Bounds on the lowest ²A₁ and ⁴E levels of LiH₅⁵⁺ (regular octahedron, R = 3 bohr)

Three electrons move in the continuum around fixed nuclei: Li and H(1) are the poles of a regular octahedron with every edge R, and H(2), H(3), H(4) and H(5) go round its equator, where R = 3. In atomic units Ĥ = h₁ + h₂ + h₃ + 1/r₁₂ + 1/r₁₃ + 1/r₂₃, with h = −∇²/2 − 3/r_Li − 1/r_H(1) − 1/r_H(2) − 1/r_H(3) − 1/r_H(4) − 1/r_H(5). Energies omit the nuclear repulsion, 8·1/3 + 4·3/3 + 2·1/4.243 + 3/4.243 ≈ 7.845. The point group is C4v, with Li at (0, 0, 1.59), H(1) at (0, 0, −2.65) and H(2) at (2.12, 0, −0.53) and the others placed by symmetry. In each of the sectors ²A₁ (totally symmetric) and ⁴E (transforming like x), the levels are E₀ ≤ E₁ ≤ …, with each multiplet counted once. Enclose E₀.

Bounds are rounded outwards (lower ones and ρ down, upper ones up). Percentage gaps come from the printed numbers.

The simplest bound unites the centres. With the hydrogen-like g_A = −∇²/2 − 8/r_A, h = (3/8)g_Li + (1/8)g_H(1) + (1/8)g_H(2) + (1/8)g_H(3) + (1/8)g_H(4) + (1/8)g_H(5), so dropping the repulsion and filling each g's shells gives at least −72 for doublets (1s² 2s) and −48 for quartets (1s 2s 2p). The states of h below −1.39 are counted by the eigenvalues above 1 of its Birman–Schwinger kernel. Expanding that in 1710 Sturmians, with a bound on the rest, shows that eigenvalue number 27 is at most 0.987, so there are only 26: 9×a₁ + 6×e + 3×b₁ + 2×b₂. Gaussian orbitals |i⟩ approximate those, and 4×a₁ + 2×e + b₁ more allow for correlation. Bounds on their residuals prove h ≥ Σ eᵢ|i⟩⟨i| − 1.39(1 − P), where P projects on all 35. These are the main ones used below, with their radius about the centre of charge, their mean inverse distance from each kind of centre (which shows where they sit) and their e:

orbital | √⟨r²⟩ | ⟨1/r_Li⟩ | ⟨1/r_H(1)⟩ | ⟨1/r_H(2)⟩ | e
1a₁ | 1.67 | 3.00 | 0.24 | 0.34 | −6.079
2a₁ | 1.70 | 0.57 | 0.39 | 0.48 | −3.235
1e | 2.08 | 0.55 | 0.30 | 0.46 | −2.872
3a₁ | 2.33 | 0.48 | 0.78 | 0.38 | −2.613
1b₁ | 2.4 | 0.35 | 0.32 | 0.56 | −2.452
4a₁ | 2.7 | 0.72 | 0.24 | 0.33 | −2.444
2e | 2.4 | 0.63 | 0.30 | 0.42 | −2.439
5a₁ | 2.7 | 0.53 | 0.55 | 0.42 | −2.241
1b₂ | 2.6 | 0.38 | 0.29 | 0.38 | −2.062

Without repulsion a configuration has its bare energy, the sum of its e. Bazley's projection restores part of the repulsion: by Cauchy–Schwarz, 1/r₁₂ is at least the operator that is (Q r₁₂ Q)⁻¹ on a set Q of orbital pairs and 0 elsewhere. One use of it is to split Ĥ into pairs, as half the sum of hᵢ + hⱼ + 2/rᵢⱼ. Each term is then above −8.468 (³A₁) as a triplet and −9.208 (¹A₁) as a singlet. That gives (3/4)(−8.468 − 9.208) ≥ −13.257 for doublets, which have on average 3/2 pairs of each kind, and (3/2)(−8.468) ≥ −12.702 for quartets, whose three pairs are all triplets. With the three projected repulsions kept together, a state with an electron outside P is only known to lie above the other two electrons' bound plus that electron's −1.39. That is a ceiling on the bounds, at −10.592 − 1.39 = −11.982 for doublets and −8.858 − 1.39 = −10.248 for quartets. With all pairs in Q, the sectors with the lowest bounds are:

sector | lowest configuration | bare | configurations | E₀ ≥
²A₁ | (1a₁)² 2a₁ | −6.079 − 6.079 − 3.235 = −15.393 | 2204 | −12.974
²E | (1a₁)² 1e | −6.079 − 6.079 − 2.872 = −15.030 | 3568 | −12.644
²B₁ | (1a₁)² 1b₁ | −6.079 − 6.079 − 2.452 = −14.610 | 1928 | −12.374
²B₂ | (1a₁)² 1b₂ | −6.079 − 6.079 − 2.062 = −14.220 | 1588 | ceiling
⁴E | 1a₁ 2a₁ 1e | −6.079 − 3.235 − 2.872 = −12.186 | 1648 | −10.944
⁴A₁ | 1a₁ 2a₁ 3a₁ | −6.079 − 3.235 − 2.613 = −11.927 | 909 | −10.751
⁴B₁ | 1a₁ 2a₁ 1b₁ | −6.079 − 3.235 − 2.452 = −11.766 | 868 | −10.612
⁴A₂ | 1a₁ (1e)² | −6.079 − 2.872 − 2.872 = −11.823 | 740 | −10.581
⁴B₂ | 1a₁ 1e 2e | −6.079 − 2.872 − 2.439 = −11.390 | 732 | ceiling

The next bare energies in ²A₁ are (1a₁)² 3a₁ at −14.771, (1a₁)² 4a₁ at −14.602 and (1a₁)² 5a₁ at −14.399. The next bare energies in ⁴E are 1a₁ 2a₁ 2e at −11.753, 1a₁ 1e 3a₁ at −11.564 and 1a₁ 1e 1b₁ at −11.403. With Q limited to pairs of the lowest orbitals (59 s in all), the ceiling and the first two levels' bounds are:

orbitals | ²A₁ ceiling | E₀ ≥ | E₁ ≥ | ⁴E ceiling | E₀ ≥ | E₁ ≥
2 | −12.169 | −13.393 | −13.224 | −10.342 | −11.758 | −11.566
4 | −12.168 | −13.392 | −13.223 | −10.275 | −11.325 | −11.135
5 | −12.159 | −13.214 | −13.163 | −10.265 | −11.315 | −10.975
7 | −12.151 | −13.154 | −13.003 | −10.261 | −11.311 | −10.971
11 | −12.126 | −13.127 | −12.734 | −10.256 | −10.967 | −10.658
17 | −12.124 | −13.123 | −12.662 | −10.255 | −10.956 | −10.534
26 | −12.113 | −13.111 | −12.647 | −10.254 | −10.953 | −10.438
30 | −12.080 | −13.075 | −12.612 | −10.250 | −10.947 | −10.429
35 | −11.982 | −12.974 | −12.511 | −10.248 | −10.944 | −10.422

For a normalized ψ of K symmetrized correlated Gaussians, λ = ⟨Ĥ⟩ is an upper bound and r = (Ĥ − λ)ψ is the residual. If λ < ρ ≤ E₁, then (Ĥ − E₀)(Ĥ − ρ) ≥ 0, which gives Temple's E₀ ≥ λ − ‖r‖²/(ρ − λ). Even with half its kinetic energy, h is certified to stay above −13.9. So with T the electrons' kinetic energy and any s > 0, Ĥ + c ≥ (T + s)/2 for c = 41.7 + s/2. Dividing the product by Ĥ + c discounts the residual's short wavelengths, and gives the weighted bound E₀ ≥ λ − μ(ρ + c)/(ρ − λ) for a certified μ ≥ 2⟨r|(T + s)⁻¹|r⟩. Both norms are rounded up far enough to cover the rounding of λ.

²A₁ has ρ = −12.511, s = 10 and c = 46.7:

K | λ | ‖r‖² | μ | Temple's bound | weighted bound | seconds
1 | −11.969 | 40.8 | 1.18 | no bound | no bound | 0.4
2 | −12.551 | 36.2 | 0.379 | −917.6 | −336.492 | 0.8
4 | −12.694 | 25.7 | 0.162 | −153.2 | −42.960 | 1.6
8 | −12.761 | 19.2 | 0.0567 | −89.6 | −20.516 | 4.6
16 | −12.792 | 12.4 | 0.0230 | −57.0 | −15.591 | 13
32 | −12.802 | 6.61 | 0.00693 | −35.6 | −13.617 | 47
64 | −12.805 | 3.32 | 0.00148 | −24.1 | −12.978 | 170

In the last row ρ − λ = 0.294, so the weighted bound subtracts 0.00148·34.189/0.294 ≤ 0.173.

⁴E has ρ = −10.422, s = 10 and c = 46.7:

K | λ | ‖r‖² | μ | Temple's bound | weighted bound | seconds
1 | −10.119 | 24.7 | 0.949 | no bound | no bound | 0.2
2 | −10.670 | 24.1 | 0.304 | −107.9 | −55.140 | 0.4
4 | −10.824 | 17.1 | 0.103 | −53.4 | −20.120 | 1
8 | −10.876 | 12.0 | 0.0449 | −37.4 | −14.464 | 2.5
16 | −10.903 | 7.48 | 0.0273 | −26.5 | −12.963 | 7.5
32 | −10.916 | 4.81 | 0.00862 | −20.66 | −11.550 | 25
64 | −10.921 | 3.67 | 0.00355 | −18.28 | −11.180 | 87

In the last row ρ − λ = 0.499, so the weighted bound subtracts 0.00355·36.278/0.499 ≤ 0.259.

Here are the lower bounds together. In brackets is each one's gap to the best upper bound, relative to the ionization energy (the ion's ground energy, from a separate trial function, less this level's upper bound: −10.432 + 12.805 = 2.373 for ²A₁) and the mean electron repulsion (1.127 for ⁴E).

method | ²A₁ | ⁴E
united centres | −72 (2495%) | −48 (3290%)
bare | −15.393 (109%) | −12.186 (112%)
pairs | −13.257 (19%) | −12.702 (158%)
Bazley, 35 orbitals | −12.974 (7.1%) | −10.944 (2.0%)
Temple | −24.1 (476%) | −18.28 (653%)
weighted | −12.978 (7.3%) | −11.180 (23%)
E₀ ∈ | [−12.974, −12.805] | [−10.944, −10.921]

⁴E − ²A₁ is in [1.861, 2.053], and the first row whose bound on ⁴E proves that order is "bare". Adding at least 7.845 for the centres puts ²A₁ above −5.129, at least 2.593 above separated ground-state Li⁺ + H + H⁺ + H⁺ + H⁺ + H⁺ (at most −(3 − 5/16)² − 1/2 ≤ −7.722, by a screened 1s² trial function). Adding at least 7.845 for the centres puts ⁴E above −3.099, at least 2.401 above separated ground-state Li²⁺ + H + H + H⁺ + H⁺ + H⁺ (−9/2 − 1/2 − 1/2 = −5.5). The lowest doublet is ²A₁, as the same methods give ²E ≥ −12.644, ²B₁ ≥ −12.374 and at least −11.982 in every other sector. The lowest quartet is ⁴E, as the same methods give ⁴A₁ ≥ −10.751, ⁴B₁ ≥ −10.612, ⁴A₂ ≥ −10.581 and at least −10.248 in every other sector. The last trial functions have these means, which are not bounds (Σ runs over the electrons or their pairs, and equivalent centres are averaged):

state | kinetic energy | r₁₂ | Σ1/rᵢⱼ | Σ1/r_Li | Σ1/r_H(1) | Σ1/r_H(2)
²A₁ | 7.740 | 2.34 | 2.292 | 5.740 | 1.017 | 1.150
⁴E | 5.732 | 3.00 | 1.127 | 3.821 | 1.011 | 1.327